Casimir bounds for a Heisenberg magnet on a ring of eight sites

Site i has spin sᵢ and spin vector Sᵢ (ħ = 1). Enclose the lowest eigenvalue E₀ of
  (a) H = S₁·S₂ + 2S₁·S₈ + S₂·S₃ + S₃·S₄ + 2S₄·S₅ + 2S₅·S₆ + 2S₆·S₇ + 2S₇·S₈, with all spins 1/2
  (b) H = S₁·S₂ + S₁·S₈ + S₂·S₃ + S₃·S₄ + S₄·S₅ + S₅·S₆ + S₆·S₇ + S₇·S₈, with all spins 1

Bounds are rounded outwards (lower ones down, upper ones up). Percentages come from the rounded numbers as printed.

(a) Giving each term its own lowest eigenvalue, E₀ ≥ −39/4. Larger blocks can do better, and the addition of angular momenta solves some of them.

If the spins of two groups of sites add up to p ≥ q, the scalar product of their spin vectors is at least −q(p + 1). Allowing stars (a site with some of its neighbours), write H as the sum of the left sides in
  S₆·S₇ ≥ −(1/2)·(3/2) = −3/4
  S₂·(S₁ + S₃) ≥ −(1/2)·2 = −1
  S₄·(S₃ + S₅) ≥ −1
  S₅·(S₄ + S₆) ≥ −1
  S₆·(S₅ + S₇) ≥ −1
  2S₈·(S₁ + S₇) ≥ −2·(1/2)·2 = −2
The shared terms add up: 1 + 1 = 2 for S₆·S₇, S₄·S₅, S₅·S₆. So E₀ ≥ −27/4 = −6.75.

For an upper bound, take −a + 2b − c − d, where a = (1,2)(3,4)(5,6)(7,8), b = (1,8)(2,3)(4,5)(6,7), c = (1,6)(2,3)(4,5)(7,8), d = (1,8)(2,3)(4,7)(5,6) are products of singlets (↑↓ − ↓↑)/√2. Between two of them, Sᵢ·Sⱼ is −3/4 or 3/4 times the overlap if their bonds link i to j in an odd or even number of steps, and otherwise 0. So
  ⟨a|H|a⟩ = (3/4)(−1 − 1 − 2 − 2) = −9/2
  ⟨a|b⟩ = −1/8, ⟨a|H|b⟩ = (−3/32)(−1 − 2 − 1 − 1 − 2 − 2 − 2 − 2) = 39/32
  ⟨a|c⟩ = 1/4, ⟨a|H|c⟩ = (3/16)(−1 − 1 − 1 − 2 − 2 − 2) = −27/16
  ⟨a|d⟩ = 1/4, ⟨a|H|d⟩ = (3/16)(−1 − 2 − 1 − 1 − 2 − 2) = −27/16
  ⟨b|H|b⟩ = (3/4)(−2 − 1 − 2 − 2) = −21/4
  ⟨b|c⟩ = −1/2, ⟨b|H|c⟩ = (−3/8)(−2 − 1 − 2 − 2 − 2) = 27/8
  ⟨b|d⟩ = −1/2, ⟨b|H|d⟩ = (−3/8)(−2 − 1 − 2 − 2 − 2) = 27/8
  ⟨c|H|c⟩ = (3/4)(−1 − 2 − 2) = −15/4
  ⟨c|d⟩ = 1/4, ⟨c|H|d⟩ = (3/16)(−2 − 1 − 2 − 2 − 2 − 2) = −33/16
  ⟨d|H|d⟩ = (3/4)(−2 − 1 − 2) = −15/4
and ⟨H⟩ = [−9/2 − 4·(39/32) + 2·(−27/16) + 2·(−27/16) + 4·(−21/4) − 4·(27/8) − 4·(27/8) − 15/4 + 2·(−33/16) − 15/4]/[1 − 4·(−1/8) + 2·(1/4) + 2·(1/4) + 4 − 4·(−1/2) − 4·(−1/2) + 1 + 2·(1/4) + 1] = −303/52 ≤ −5.8269.

Hence −6.75 ≤ E₀ ≤ −5.8269, a gap of 16% of the trial energy's depth below the spectrum's mean (at 0). Numerically (uncertified) E₀ ≈ −6.0066, so the lower bound has 81% of the slack.

(b) Term by term, E₀ ≥ −16.

Allowing stars, write H as the sum of the left sides in
  S₂·(S₁ + S₃) ≥ −1·3 = −3
  S₄·(S₃ + S₅) ≥ −3
  S₆·(S₅ + S₇) ≥ −3
  S₈·(S₁ + S₇) ≥ −3
So E₀ ≥ −12.

For an upper bound, take the state with
  S₁ + S₇ (spin 2) and S₈ coupled to spin 1 up, with scalar product −3 and ⟨S₁ᶻ⟩ = ⟨S₇ᶻ⟩ = 3/4, ⟨S₈ᶻ⟩ = −1/2
  S₃ + S₅ (spin 2) and S₂ + S₄ + S₆ (spin 3) coupled to spin 1 down, with scalar product −8 and ⟨S₂ᶻ⟩ = ⟨S₄ᶻ⟩ = ⟨S₆ᶻ⟩ = −2/3, ⟨S₃ᶻ⟩ = ⟨S₅ᶻ⟩ = 1/2
In a group of sites at its largest spin p, Sᵢ acts as sᵢ/p times the group's spin, and an inner bond gives sᵢsⱼ. The moments follow from a rule: if spins p and q are coupled to total spin S with Sᶻ = S, the first has the mean z component [S(S+1) + p(p+1) − q(q+1)]/(2S + 2). A bond between separate factors of the state gives ⟨Sᵢᶻ⟩⟨Sⱼᶻ⟩. This gives ⟨H⟩ = (3/4)·(−2/3) − 3/2 − 4/3 − 4/3 − 4/3 − 4/3 + (−2/3)·(3/4) − 3/2 = −28/3 ≤ −9.3333.

Hence −12 ≤ E₀ ≤ −9.3333, a gap of 29% of the trial energy's depth below the spectrum's mean (at 0). Numerically E₀ ≈ −11.3370, so the upper bound has 75% of the slack.